Checking a proposed bound for the XY model in a field on an open chain of four sites

Each site has a spin ½ with Pauli matrices X, Y, Z, and a string is a product of these. A bound on the lowest eigenvalue E₀ is claimed by adding the numbered lines. Is the proof sound, and is the claim true?
  (a) H = −2X₁X₂ + X₂X₃ − 2X₃X₄ + 3Y₁Y₂ − 2Y₂Y₃ + 3Y₃Y₄ − 5Z₁ − 3Z₂ − 3Z₃ − 5Z₄
    (1) −5Z₁ − 2X₁X₂ ≥ −√29, as these anticommute
    (2) −3Z₂ + 3Y₁Y₂ + X₂X₃ ≥ −√19, as these anticommute
    (3) −2Y₂Y₃ − 2X₃X₄ ≥ −2√2, as these anticommute
    (4) −3Z₃ − 5Z₄ + 3Y₃Y₄ ≥ −√43, as these anticommute
    Claim: E₀ ≥ −2√2 − √19 − √29 − √43
  (b) H = −3X₁X₂ − 3X₂X₃ − 3X₃X₄ − Y₁Y₂ − Y₂Y₃ − Y₃Y₄ − Z₁ − Z₂ − Z₃ − Z₄
    (1) −Z₁ − 3X₁X₂ ≥ −√10, as these anticommute
    (2) −Z₂ − Y₁Y₂ ≥ −√2, as these anticommute
    (3) −Z₃ − Y₂Y₃ − 3X₃X₄ ≥ −√11, as these anticommute
    (4) −3X₂X₃ − Z₄ − Y₃Y₄ ≥ −√11, as these anticommute
    Claim: E₀ ≥ −√2 − √10 − 2√11

Proved bounds are rounded outwards (lower ones down, upper ones up). Percentages come from the rounded numbers as printed.

(a) Line by line:
(1) (−5Z₁ − 2X₁X₂)² = 29, so the minimum is −√29.
(2) (−3Z₂ + 3Y₁Y₂ + X₂X₃)² = 19, so the minimum is −√19.
(3) (−2Y₂Y₃ − 2X₃X₄)² = 8, so the minimum is −2√2.
(4) Z₃ and Z₄ commute, and leave the cross term 2(−3Z₃)(−5Z₄) = 30Z₃Z₄. The square is 43 + 30Z₃Z₄, so the minimum is −√73, not −√43.
The left sides add up to H. With line (4) corrected, the argument proves only E₀ ≥ −√29 − √19 − 2√2 − √73 = −2√2 − √19 − √29 − √73 ≥ −21.1165, against the claimed −2√2 − √19 − √29 − √43 ≈ −19.1299.

For an upper bound, start from the state with Z₁ = Z₂ = Z₃ = Z₄ = 1. With c = cos θ and s = sin θ, U = exp(iθG/2) has U†PU = cP + i·sPG if P anticommutes with G. Apply U in turn for
  G = Y₃X₄, c₁ = 15/17, s₁ = −8/17
  G = Y₁X₂, c₂ = 15/17, s₂ = −8/17
  G = X₂Y₃, c₃ = 24/25, s₃ = 7/25
Only products of the fixed strings have nonzero means in the starting state, so ⟨X₁X₂⟩ = −s₂ = 8/17, ⟨X₂X₃⟩ = −c₁s₃ = −21/85, ⟨X₃X₄⟩ = −s₁c₃ = 192/425, ⟨Y₁Y₂⟩ = s₂c₃ = −192/425, ⟨Y₂Y₃⟩ = c₂s₃ = 21/85, ⟨Y₃Y₄⟩ = s₁ = −8/17, ⟨Z₁⟩ = c₂ = 15/17, ⟨Z₂⟩ = c₂c₃ = 72/85, ⟨Z₃⟩ = c₁c₃ = 72/85, ⟨Z₄⟩ = c₁ = 15/17. This gives ⟨H⟩ = −2·(8/17) − 21/85 − 2·(192/425) + 3·(−192/425) − 2·(21/85) + 3·(−8/17) − 5·(15/17) − 3·(72/85) − 3·(72/85) − 5·(15/17) = −1637/85 ≤ −19.2588. That is below the claimed bound, so the claim is false.

Hence −21.1165 ≤ E₀ ≤ −19.2588, a gap of 9.6% of the trial energy's depth below the spectrum's mean (at 0). Numerically (uncertified) E₀ ≈ −19.3925, so the lower bound has 93% of the slack.

(b) Line by line:
(1) (−Z₁ − 3X₁X₂)² = 10, so the minimum is −√10.
(2) (−Z₂ − Y₁Y₂)² = 2, so the minimum is −√2.
(3) (−Z₃ − Y₂Y₃ − 3X₃X₄)² = 11, so the minimum is −√11.
(4) X₂X₃ and Z₄ commute, and leave the cross term 2(−3X₂X₃)(−Z₄) = 6X₂X₃Z₄. The square is 11 + 6X₂X₃Z₄, so the minimum is −√17, not −√11.
The left sides add up to H. With line (4) corrected, the argument proves only E₀ ≥ −√10 − √2 − √11 − √17 = −√2 − √10 − √11 − √17 ≥ −12.0163, against the claimed −√2 − √10 − 2√11 ≈ −11.2097.

For an upper bound, take these blocks side by side (unnormalized, with Z = 1 on ↑):
  3|↑↑⟩ + 3|↑↓⟩ + 3|↓↑⟩ + 2|↓↓⟩ on sites 1 and 2, with ⟨Z₁⟩ = ⟨Z₂⟩ = 5/31, ⟨X₂⟩ = ⟨X₁X₂⟩ = 30/31, ⟨Y₂⟩ = 0, ⟨Y₁Y₂⟩ = 6/31
  3|↑↑⟩ + 3|↑↓⟩ + 3|↓↑⟩ + 2|↓↓⟩ on sites 3 and 4, with ⟨X₃⟩ = ⟨X₃X₄⟩ = 30/31, ⟨Y₃⟩ = 0, ⟨Z₃⟩ = ⟨Z₄⟩ = 5/31, ⟨Y₃Y₄⟩ = 6/31
A term's mean is the product of its parts' means in the blocks. This gives ⟨H⟩ = −3·(30/31) − 3·(30/31)·(30/31) − 3·(30/31) − 6/31 − 6/31 − 5/31 − 5/31 − 5/31 − 5/31 = −9272/961 ≤ −9.6482. That does not contradict the claim.

On any set of mutually anticommuting strings P, Σ⟨P⟩² ≤ 1, because the operator Σ⟨P⟩P has the mean Σ⟨P⟩² and squares to that same number. These inequalities can be added with weights. The weighted sets
  3 × {X₁X₂, Z₁}
  3 × {X₂X₃, Y₁Y₂, Z₂}
  2 × {X₁X₂, Y₂Y₃, Z₂}
  2 × {X₃X₄, Y₂Y₃, Z₃}
  3 × {X₃X₄, Z₄}
  3 × {X₂X₃, Y₃Y₄, Z₃}
add up to 5⟨X₁X₂⟩² + 6⟨X₂X₃⟩² + 5⟨X₃X₄⟩² + 3⟨Y₁Y₂⟩² + 4⟨Y₂Y₃⟩² + 3⟨Y₃Y₄⟩² + 3⟨Z₁⟩² + 5⟨Z₂⟩² + 5⟨Z₃⟩² + 3⟨Z₄⟩² ≤ 16. By Cauchy–Schwarz, with each squared coupling divided by its coefficient in that sum,
  ⟨H⟩² ≤ 16·(9/5 + 9/6 + 9/5 + 1/3 + 1/4 + 1/3 + 1/3 + 1/5 + 1/5 + 1/3) = 340/3,
so E₀ ≥ −10.6459. The claim is true, though its proof was not sound.

Hence −10.6459 ≤ E₀ ≤ −9.6482, a gap of 10% of the trial energy's depth below the spectrum's mean (at 0). Numerically E₀ ≈ −9.8480, so the lower bound has 80% of the slack.